Extinction rate of a population with infection and erosion

Each site of an infinite chain is empty (0) or holds a particle (1). Strings of adjacent sites change as follows:
1 → 0 at rate 1
10 → 11 and 01 → 11 at rate 0.5 each
10 → 00 and 01 → 00 at rate 1 each
Bound the gap α above the empty state: the supremum of the rates at which the mean particle number decays exponentially from every finite start.

Bounds are rounded outwards (lower ones down, upper ones up). Percentages come from the printed bounds.

Let [w] count the occurrences of a pattern w, with * for any site, and let a prime denote the expected rate of change. Empty sites can be eliminated, as in [10] = [1] − [11]. Then
[1]′ = −2[1] + [11]
[11]′ = [1] − 5[11] + [1*1] + [111]
[1*1]′ = [11] − 6[1*1] + [111] + [1**1] + 0.5[1*11] + 0.5[11*1]
[111]′ = [11] + [1*1] − 7[111] + 0.5[1*11] + 0.5[11*1] + [1111]

Lower bounds. These equations need not close. It is enough to find a combination F, at least a multiple of the particle number, with F′ ≤ −γF in every finite configuration; then α ≥ γ.
- F = [1] has F′ = −2[1] + [11]. On the configurations 1, 11, 101, 111, 1001, 1011, 1101, 1111, −F′/F is 2.00, 1.50, 2.00, 1.33, 2.00, 1.67, 1.67, 1.25. In general −F′ − F = [01] ≥ 0, so α ≥ 1.
- F = 3[1] + [11] has F′ = −5[1] − 2[11] + [1*1] + [111]. On the configurations 1, 11, 101, 111, 1001, 1011, 1101, 1111, −F′/F is 1.67, 1.71, 1.50, 1.55, 1.67, 1.60, 1.60, 1.47. In general −F′ − 1.25F = 0.25[01] + [001] + 2[011] ≥ 0, so α ≥ 1.25.
- F = 8[1] + 3[11] + [1*1] + [111] = 8[1] + 3[11] + [101] + 2[111] has F′ = −13[1] − 5[11] − 2[1*1] − 3[111] + [1**1] + [1*11] + [11*1] + [1111]. On the configurations 1, 11, 101, 111, 1001, 1011, 1101, 1111, −F′/F is 1.63, 1.63, 1.65, 1.69, 1.56, 1.57, 1.57, 1.62. In general −F′ − 1.45F = 0.4[001] + 0.15[111] + [0001] + 2[0011] + 1.95[0101] + 4[0111] + 0.05[1100] ≥ 0, so α ≥ 1.45.

Upper bounds. Ending the process once its particles span more than 3 sites only speeds the decay. The shapes 1, 11, 101, 111 then have the generator G = [[−4,1,0,0], [4,−5,0,1], [6,0,−8,1], [0,4,1,−6]]. The vector f = (17, 35, 23, 40) has −Gf = (33, 67, 42, 77) ≤ 1.95f, so α ≤ 1.95. Widths 2, 4, 6, 9, 12 with f optimized give 2.44, 1.75, 1.649, 1.63721, 1.63683 (the last in 4 s).

An F with F′ ≥ −γF likewise gives α ≤ γ. Linear programs over the patterns up to each length, verified in integers, give:
length | α ≥ | α ≤ | seconds
1 | 1.00 | 2.00 | 0.2
2 | 1.26 | 1.698 | 0.2
3 | 1.46 | 1.647 | 0.2
4 | 1.573 | 1.6382 | 0.2
5 | 1.616 | 1.63697 | 0.3
6 | 1.6306 | 1.63684 | 0.5
8 | 1.63625 | 1.63682 | 8

So 1.63625 ≤ α ≤ 1.63682, a width of 0.035% of the upper bound. Counts of single sites reach 61% of the upper bound.